Anticommutation bounds for Ising bonds with mixed axes on a 16-site fragment of the honeycomb lattice

With Pauli matrices X, Y, Z on 16 sites, H is the sum of
XᵢXⱼ on i–j = 1–2, 3–6, 5–8, 8–12, 13–16, 14–15
ZᵢZⱼ on i–j = 1–4, 11–14
YᵢYⱼ on i–j = 2–5, 4–7, 5–6, 6–9, 7–8, 7–11, 9–10, 9–13, 12–13, 12–15
Bound its lowest eigenvalue E₀.

Bounds, including those on the stars' eigenvalues, are rounded outwards (lower ones down, upper ones up). Percentages come from the printed bounds.

The 18 terms alone give E₀ ≥ −18×1 = −18. If strings P anticommute in pairs, (Σ cP)² = Σ c². Split H into such groups, and add up their minima:
  X₁X₂ + Y₂Y₅ ≥ −√2
  X₃X₆ + Y₆Y₉ ≥ −√2
  X₅X₈ + Y₅Y₆ ≥ −√2
  X₈X₁₂ + Y₁₂Y₁₃ ≥ −√2
  X₁₃X₁₆ + Y₉Y₁₃ ≥ −√2
  X₁₄X₁₅ + Y₁₂Y₁₅ ≥ −√2
  Z₁Z₄ + Y₄Y₇ ≥ −√2
  Z₁₁Z₁₄ + Y₇Y₁₁ ≥ −√2
  Y₇Y₈ ≥ −1
  Y₉Y₁₀ ≥ −1
So E₀ ≥ −8×√2 − 2×1 ≥ −13.314.

Halving some terms between two groups does better:
  X₁X₂ + Y₂Y₅ ≥ −√2
  0.5X₃X₆ + Y₅Y₆ ≥ −√1.25
  0.5X₃X₆ + Y₆Y₉ ≥ −√1.25
  X₅X₈ + Y₇Y₈ ≥ −√2
  X₈X₁₂ + Y₁₂Y₁₃ ≥ −√2
  X₁₃X₁₆ + Y₉Y₁₃ ≥ −√2
  X₁₄X₁₅ + Y₁₂Y₁₅ ≥ −√2
  Z₁Z₄ + Y₄Y₇ ≥ −√2
  Z₁₁Z₁₄ + Y₇Y₁₁ ≥ −√2
  Y₉Y₁₀ ≥ −1
So E₀ ≥ −7×√2 − 2×√1.25 − 1 ≥ −13.136.

Or split H into stars, each with half of each of one site's bonds. Their lowest eigenvalues are at least −0.708 for {1,2,4,11,14,15}, −0.5 for {3,10,16}, −1.119 for {5,6,8,12,13} and −1.5 for {7,9}, so E₀ ≥ −14.343.

From above, take a stabilizer state with X₁X₂ = Y₄Y₇ = Y₅Y₆ = Y₆Y₉ = Y₇Y₈ = Y₇Y₁₁ = Y₉Y₁₀ = Y₉Y₁₃ = Y₁₂Y₁₃ = Y₁₂Y₁₅ = −1. The other 8 terms average 0, as each anticommutes with one of these (X₃X₆ with Y₅Y₆, X₅X₈ with Y₅Y₆, X₈X₁₂ with Y₇Y₈, X₁₃X₁₆ with Y₉Y₁₃, X₁₄X₁₅ with Y₁₂Y₁₅, Z₁Z₄ with X₁X₂, Z₁₁Z₁₄ with Y₇Y₁₁, Y₂Y₅ with X₁X₂). So E₀ ≤ −10×1 = −10.

A Lanczos vector on 65,536 states certifies E₀ ≤ −12.34193. Relative to that upper bound, the groups are 6.4% off, the stars 16% and the stabilizer state 19%. A moment bound minimizes ⟨H⟩ requiring only ⟨O†O⟩ ≥ 0, for O in the span of 1 and:
  the 48 single Paulis (26 moments after symmetry): no gain over −18
  the 18 terms, knowing only which anticommute (Lovász): E₀ ≥ −13.060, 5.8% off
  the terms, with their true products (83 moments): E₀ ≥ −13.060, 5.8% off
  + all strings on a site or bond (115 moments, 0.1 s): E₀ ≥ −12.740, 3.2% off
  + products of touching terms (258 moments, 0.2 s): E₀ ≥ −12.379, 0.30% off
  + products of any two terms (1304 moments, 3 s): E₀ ≥ −12.34204, <0.001% off

Uncertified means of each type of term:
term | Lovász | last relaxation | a ground state
XX | −0.652 | −0.498 | −0.498
ZZ | −0.707 | −0.560 | −0.560
YY | −0.773 | −0.823 | −0.823